Casimir bounds for Fe₅ as an edge-capped cubane

All 5 sites are Fe³⁺ (s = 5/2). H = Σ J Sᵢ·Sⱼ over 8 bonds (model values, cm⁻¹):
J = 40 on 1–2, 1–3, 1–4, 2–3, 2–4, 3–4
J = 10 on 1–5, 2–5
Bound E₀, the lowest of its 7776 energies, by splitting H into solvable pieces.

Bounds are rounded outwards (lower ones down, upper ones up). Gaps, the slack and its shares come from the printed numbers.

If H is a sum of pieces, E₀ is at least the sum of their lowest eigenvalues. S(A) sums the spins on the sites A, so S(A)² = Σ s(s+1) + 2Σ Sᵢ·Sⱼ. Two such spins of sizes a and b, coupled to c (written a ⊗ b → c), have S(A)·S(B) = [c(c+1) − a(a+1) − b(b+1)]/2. Images are under the 4 symmetries generated by (3 4) and (1 2).

Minimizing each bond, E₀ ≥ −6×40×(5/2)×(5/2 + 1) − 2×10×(5/2)×(5/2 + 1) = −2275. That would need S₁·S(2,3,4,5) = −4×8.75 = −35, below its minimum −27.5.

A star is a site with some of its neighbours. A linear program shares the couplings among stars:
  10 S₁·S(2,3,4,5) ≥ −10×(5/2)×(10 + 1) = −275; likewise S₂·S(1,3,4,5)
  10 S₁·S(2,3,4) ≥ −10×(5/2)×(15/2 + 1) = −212.5; likewise S₂·S(1,3,4)
  20 S₃·S(1,2,4) ≥ −20×(5/2)×(15/2 + 1) = −425; likewise S₄·S(1,2,3)
Pairs in several pieces get their full J: 4×10 = 40 on 1–2; 20 + 2×10 = 40 on 1–3; 2×20 = 40 on 3–4 (and pairs equivalent by symmetry). So E₀ ≥ −2×275 − 2×212.5 − 2×425 = −1825. No weights do better: ⟨Sᵢ·Sⱼ⟩ = −8.75 on 1–2, 3–4; −6.25 on 1–3, 1–4, 1–5, 2–3, 2–4, 2–5 obeys all such inequalities at this energy. But it makes S(1,2,3,4)² = 35 + 2×(−2×8.75 − 4×6.25) = −50, below its minimum 0.

Adding triangles and tetrahedra:
  20 S(1,2,3,4)² ≥ 0
  10 S₅·S(1,2) ≥ −10×(5/2)×(5 + 1) = −150
Subtract the squares' s(s+1) terms, 80×8.75 = 700. So E₀ ≥ −150 − 700 = −850. Bicliques such as S(1,2)·S(3,4,5) gain nothing.

S(A)², S(B)² and S(A)·S(B) commute, so mixed pieces are solvable too, bonded or not:
  10 S₅·S(1,2,3,4) + 20 S(1,2,3,4)² is least at 5/2 ⊗ 0 → 5/2: 10×0 + 20×0 = 0
  −10 S₃·S₅ ≥ −10×(5/2)×(5/2) = −62.5; likewise S₄·S₅
Pairs in several pieces get their full J: 10 − 10 = 0 on 3–5 (and pairs equivalent by symmetry). Subtract the squares' s(s+1) terms, 80×8.75 = 700. So E₀ ≥ −2×62.5 − 700 = −825.

Any state's mean energy bounds E₀ from above. A collinear state with 3, 4, 5 down frustrates 1–2, 3–4 and gives −4×250 − 2×62.5 + 2×250 = −625. In a coupled state Sᵢ acts as gᵢS(A) (projection theorem), with g = 1 at first. Joining A to B adds the energy K times the product S(A)·S(B), where K = Σ J gᵢgⱼ over the bonds between them:
  Align S(1,2) to 5: g = 1/2, inner bonds 40×6.25 = 250.
  Align S(4,5) to 5: g = 1/2.
  S(1,2) with S₃, 5 ⊗ 5/2 → 5/2: product (8.75 − 30 − 8.75)/2 = −15, K = 2×40×(1/2) = 40, energy −600; g scales by (30 − 15)/8.75 = 12/7 and −5/7.
  S(1,2,3) with S(4,5), 5/2 ⊗ 5 → 5/2: product (8.75 − 8.75 − 30)/2 = −15, K = 2×40×(1/2)×(6/7) + 2×10×(1/2)×(6/7) + 40×(−5/7)×(1/2) = 200/7, energy −3000/7.
So E₀ ≤ 250 − 600 − 3000/7 = −5450/7, with S = 5/2.

method | certified E₀ | relative gap to −793.20
8 bonds | ≥ −2275.00 | 187%
+ 31 stars | ≥ −1825.00 | 130%
+ 6 triangles and tetrahedra | ≥ −850.00 | 7.2%
+ 6 bicliques | ≥ −850.00 | 7.2%
3 pieces as above | ≥ −825.00 | 4.0%
SDP, ⟨O†O⟩ ≥ 0 for O linear in the spins (5 moments, <0.1 s) | ≥ −875.01 | 10%
SDP, O quadratic (27 moments, <0.1 s) | ≥ −795.66 | 0.31%
collinear | ≤ −625.00 | 21%
coupled | ≤ −778.57 | 1.8%
diagonalization (blocks ≤ 120, <0.1 s) | −793.21 to −793.20 | 0

Uncertified ⟨Sᵢ·Sⱼ⟩, averaged over images, in the ground state (coupled state in brackets): 6.25 (6.25) on 1–2, −7.32 (−6.96) on 1–3, −6.14 (−6.43) on 1–5, 6.25 (5.36) on 3–4. The last split's slack, −793.2 + 825 = 31.8, divides among its pieces by how far their means in that state (from unrounded correlations) exceed their minima:
piece | mean | minimum | share with images
10 S₅·S(1,2,3,4) + 20 S(1,2,3,4)² | 22.2 | 0 | 70%
−10 S₃·S₅ | −57.7 | −62.5 | 30%

Diagonalization finds S = 5/2 for the ground state. It puts other total spins, led by 3/2, above −780.79, so at least 12.41 cm⁻¹ higher.